A ladder of bounds on the lowest ¹A′, ³A′ and ³A″ levels of LiHeH⁴⁺ (isosceles triangle with apex angle 90°, R = 2 bohr)

Two electrons move in the continuum around fixed nuclei: He and H are each a distance R from Li, at an angle of 90°, where R = 2. In atomic units Ĥ = h₁ + h₂ + 1/r₁₂, with h = −∇²/2 − 2/r_He − 3/r_Li − 1/r_H. Energies omit the nuclear repulsion, 3/2 + 6/2 + 2/2.828 ≈ 5.207. The point group is Cs, with He at (1.37, 0, 0), Li at (−0.57, −0.49, 0) and H at (−1.05, 1.46, 0). In each of the sectors ¹A′ (totally symmetric), ³A′ and ³A″ (transforming like z), the levels are E₀ ≤ E₁ ≤ …, with each multiplet counted once. Enclose E₀.

Bounds are rounded outwards (lower ones and ρ down, upper ones up). Percentage gaps come from the printed numbers.

The simplest bound unites the centres. With the hydrogen-like g_A = −∇²/2 − 6/r_A, h = (1/3)g_He + (1/2)g_Li + (1/6)g_H, so dropping the repulsion and filling each g's shells gives at least −36 for singlets (1s²) and −22.5 for triplets (1s 2s). The states of h below −0.93 are counted by the eigenvalues above 1 of its Birman–Schwinger kernel. Expanding that in 1950 Sturmians, with a bound on the rest, shows that eigenvalue number 28 is at most 0.976, so there are only 27: 18×a′ + 9×a″. Gaussian orbitals |i⟩ approximate those, and 6×a′ + 2×a″ more allow for correlation. Bounds on their residuals prove h ≥ Σ eᵢ|i⟩⟨i| − 0.93(1 − P), where P projects on all 35. These are the main ones used below, with their radius about the centre of charge, their mean inverse distance from each kind of centre (which shows where they sit) and their e:

orbital | √⟨r²⟩ | ⟨1/r_He⟩ | ⟨1/r_Li⟩ | ⟨1/r_H⟩ | e
1a′ | 0.920 | 0.51 | 2.98 | 0.50 | −6.015
2a′ | 1.47 | 1.96 | 0.60 | 0.37 | −3.901
3a′ | 1.64 | 0.48 | 0.75 | 1.01 | −2.827
1a″ | 1.62 | 0.53 | 0.80 | 0.46 | −2.508
4a′ | 1.6 | 0.84 | 0.85 | 0.44 | −2.329
5a′ | 2.1 | 0.45 | 0.80 | 0.44 | −2.251
2a″ | 2.2 | 0.61 | 0.53 | 0.37 | −1.780
3a″ | 2.4 | 0.39 | 0.48 | 0.49 | −1.605
4a″ | 3.3 | 0.34 | 0.43 | 0.31 | −1.354

¹A′ has 24·25/2 (a′⊗a′) + 11·12/2 (a″⊗a″) = 366 configurations. ³A′ has 24·23/2 (a′⊗a′) + 11·10/2 (a″⊗a″) = 331 configurations. ³A″ has 24·11 (a′⊗a″) = 264 configurations. Without repulsion a configuration has its bare energy, the sum of its e. A state with an electron outside P is only known to lie above −6.015 − 0.93 = −6.945, a ceiling on every bound from these orbitals. Bazley's projection restores part of the repulsion: by Cauchy–Schwarz, 1/r₁₂ is at least the operator that is (Q r₁₂ Q)⁻¹ on a set Q of configurations and 0 elsewhere, so that replacement lowers every level.

Alone in Q, a configuration is lifted by 1/⟨r₁₂⟩, which is less than its true ⟨1/r₁₂⟩, while the others stay at their bare energies. The lowest few are:

sector | configuration | bare | ⟨r₁₂⟩ | bare + 1/⟨r₁₂⟩ | ⟨1/r₁₂⟩
¹A′ | (1a′)² | −6.015 − 6.015 = −12.030 | 0.7364 | −10.67 | 1.86
¹A′ | 1a′ 2a′ | −6.015 − 3.901 = −9.916 | 1.953 | −9.40 | 0.607
¹A′ | 1a′ 3a′ | −6.015 − 2.827 = −8.842 | 1.706 | −8.26 | 0.761
¹A′ | 1a′ 4a′ | −6.015 − 2.329 = −8.344 | 1.591 | −7.72 | 0.880
³A′ | 1a′ 2a′ | −6.015 − 3.901 = −9.916 | 1.996 | −9.41 | 0.550
³A′ | 1a′ 3a′ | −6.015 − 2.827 = −8.842 | 1.782 | −8.28 | 0.656
³A′ | 1a′ 4a′ | −6.015 − 2.329 = −8.344 | 1.692 | −7.75 | 0.730
³A′ | 1a′ 5a′ | −6.015 − 2.251 = −8.266 | 1.836 | −7.72 | 0.644
³A″ | 1a′ 1a″ | −6.015 − 2.508 = −8.523 | 1.659 | −7.92 | 0.718
³A″ | 1a′ 2a″ | −6.015 − 1.780 = −7.795 | 2.348 | −7.37 | 0.508
³A″ | 1a′ 3a″ | −6.015 − 1.605 = −7.620 | 2.464 | −7.21 | 0.473
³A″ | 1a′ 4a″ | −6.015 − 1.354 = −7.369 | 3.030 | −7.04 | 0.411

With Q made of all configurations of the lowest orbitals (25 s in all), each sector's first two levels are bounded as follows:

orbitals | size of Q in ¹A′ | E₀ ≥ | E₁ ≥ | size of Q in ³A′ | E₀ ≥ | E₁ ≥ | size of Q in ³A″ | E₀ ≥ | E₁ ≥
1 | 1 | −10.673 | −9.916 | 0 | −9.916 | −8.842 | 0 | −8.523 | −7.795
2 | 3 | −10.663 | −9.389 | 1 | −9.415 | −8.842 | 0 | −8.523 | −7.795
3 | 6 | −10.653 | −9.388 | 3 | −9.415 | −8.344 | 0 | −8.523 | −7.795
4 | 7 | −10.651 | −9.387 | 3 | −9.415 | −8.344 | 3 | −7.920 | −7.795
6 | 16 | −10.623 | −9.370 | 10 | −9.401 | −8.277 | 5 | −7.917 | −7.795
9 | 31 | −10.611 | −9.365 | 22 | −9.398 | −8.266 | 14 | −7.911 | −7.620
13 | 55 | −10.607 | −9.361 | 42 | −9.395 | −8.256 | 36 | −7.896 | −7.349
27 | 216 | −10.595 | −9.357 | 189 | −9.392 | −8.252 | 162 | −7.893 | −7.335
31 | 286 | −10.564 | −9.352 | 255 | −9.388 | −8.244 | 210 | −7.883 | −7.334
35 | 366 | −10.472 | −9.342 | 331 | −9.385 | −8.236 | 264 | −7.873 | −7.322

For a normalized ψ of K symmetrized correlated Gaussians, λ = ⟨Ĥ⟩ is an upper bound and r = (Ĥ − λ)ψ is the residual. If λ < ρ ≤ E₁, then (Ĥ − E₀)(Ĥ − ρ) ≥ 0, which gives Temple's E₀ ≥ λ − ‖r‖²/(ρ − λ). Even with half its kinetic energy, h is certified to stay above −11.9. So with T the electrons' kinetic energy and any s > 0, Ĥ + c ≥ (T + s)/2 for c = 23.8 + s/2. Dividing the product by Ĥ + c discounts the residual's short wavelengths, and gives the weighted bound E₀ ≥ λ − μ(ρ + c)/(ρ − λ) for a certified μ ≥ 2⟨r|(T + s)⁻¹|r⟩. Both norms are rounded up far enough to cover the rounding of λ.

¹A′ has ρ = −9.342, s = 5 and c = 26.3:

K | λ | ‖r‖² | μ | Temple's bound | weighted bound | seconds
4 | −10.263 | 23.1 | 0.115 | −35.4 | −12.381 | 0.09
8 | −10.308 | 13.5 | 0.0341 | −24.3 | −10.907 | 0.2
16 | −10.324 | 7.92 | 0.00855 | −18.39 | −10.472 | 0.3
32 | −10.3281 | 3.63 | 0.00146 | −14.01 | −10.3533 | 0.7
64 | −10.32869 | 1.54 | 0.000163 | −11.89 | −10.33150 | 2.3
128 | −10.328751 | 0.602 | 1.56×10⁻⁵ | −10.939 | −10.329020 | 7.4
256 | −10.3287568 | 0.314 | 2.22×10⁻⁶ | −10.647 | −10.3287950 | 25

In the last row ρ − λ = 0.9867568, so the weighted bound subtracts 2.22×10⁻⁶·16.958/0.9867568 ≤ 0.0000382.

³A′ has ρ = −8.236, s = 5 and c = 26.3:

K | λ | ‖r‖² | μ | Temple's bound | weighted bound | seconds
4 | −9.255 | 21.1 | 0.187 | −30.0 | −12.570 | 0.05
8 | −9.339 | 13.3 | 0.0446 | −21.4 | −10.070 | 0.1
16 | −9.359 | 7.03 | 0.00895 | −15.62 | −9.503 | 0.3
32 | −9.3635 | 4.02 | 0.00179 | −12.93 | −9.3922 | 0.6
64 | −9.36427 | 1.43 | 0.000229 | −10.64 | −9.36794 | 2.0
128 | −9.364353 | 0.476 | 2.33×10⁻⁵ | −9.787 | −9.364727 | 6.3
256 | −9.3643616 | 0.287 | 3.33×10⁻⁶ | −9.619 | −9.3644150 | 24

In the last row ρ − λ = 1.1283616, so the weighted bound subtracts 3.33×10⁻⁶·18.064/1.1283616 ≤ 0.0000534.

³A″ has ρ = −7.322, s = 5 and c = 26.3:

K | λ | ‖r‖² | μ | Temple's bound | weighted bound | seconds
4 | −7.787 | 16.3 | 0.0926 | −42.9 | −11.567 | 0.1
8 | −7.836 | 10.4 | 0.0301 | −28.1 | −8.948 | 0.3
16 | −7.851 | 5.42 | 0.00823 | −18.1 | −8.147 | 0.7
32 | −7.8555 | 3.07 | 0.00182 | −13.61 | −7.9203 | 1.5
64 | −7.8563 | 1.04 | 0.000346 | −9.81 | −7.8686 | 4.0
128 | −7.85646 | 0.729 | 0.000102 | −9.23 | −7.86009 | 11
256 | −7.856495 | 0.314 | 2.14×10⁻⁵ | −8.444 | −7.857255 | 41

In the last row ρ − λ = 0.534495, so the weighted bound subtracts 2.14×10⁻⁵·18.978/0.534495 ≤ 0.000760.

Here are the lower bounds together. In brackets is each one's gap to the best upper bound, relative to the ionization energy (the ion's ground energy, from a separate trial function, less this level's upper bound: −6.011 + 10.328 = 4.317 for ¹A′, −6.011 + 9.364 = 3.353 for ³A′, −6.011 + 7.856 = 1.845 for ³A″).

method | ¹A′ | ³A′ | ³A″
united centres | −36 (595%) | −22.5 (392%) | −22.5 (794%)
bare | −12.030 (39%) | −9.916 (16%) | −8.523 (36%)
Bazley, one configuration | −10.673 (8.0%) | −9.415 (1.5%) | −7.921 (3.5%)
Bazley, 35 orbitals | −10.472 (3.3%) | −9.385 (0.62%) | −7.873 (0.89%)
Temple | −10.647 (7.4%) | −9.619 (7.6%) | −8.444 (32%)
weighted | −10.3287950 (0.00088%) | −9.3644150 (0.0016%) | −7.857255 (0.041%)
E₀ ∈ | [−10.3287950, −10.3287568] | [−9.3644150, −9.3643616] | [−7.857255, −7.856495]

³A′ − ¹A′ is in [0.9643418, 0.9644334], and the first row whose bound on ³A′ proves that order is "bare". ³A″ − ¹A′ is in [2.4715018, 2.4723000], and the first row whose bound on ³A″ proves that order is "bare". Adding at least 5.207 for the centres puts ¹A′ above −5.122, at least 2.100 above separated ground-state Li⁺ + He²⁺ + H⁺ (at most −(3 − 5/16)² ≤ −7.222, by a screened 1s² trial function). Adding at least 5.207 for the centres puts ³A′ above −4.158, at least 2.342 above separated ground-state Li²⁺ + He⁺ + H⁺ (−9/2 − 2 = −6.5). The lowest triplet is ³A′, as the same methods give ³A″ ≥ −7.857255. The last trial functions have these means, which are not bounds (Σ runs over the electrons, and equivalent centres are averaged):

state | kinetic energy | r₁₂ | 1/r₁₂ | Σ1/r_He | Σ1/r_Li | Σ1/r_H
¹A′ | 7.104 | 0.908 | 1.515 | 1.077 | 5.261 | 1.009
³A′ | 6.623 | 2.07 | 0.526 | 2.501 | 3.546 | 0.871
³A″ | 5.403 | 1.95 | 0.605 | 1.054 | 3.607 | 0.937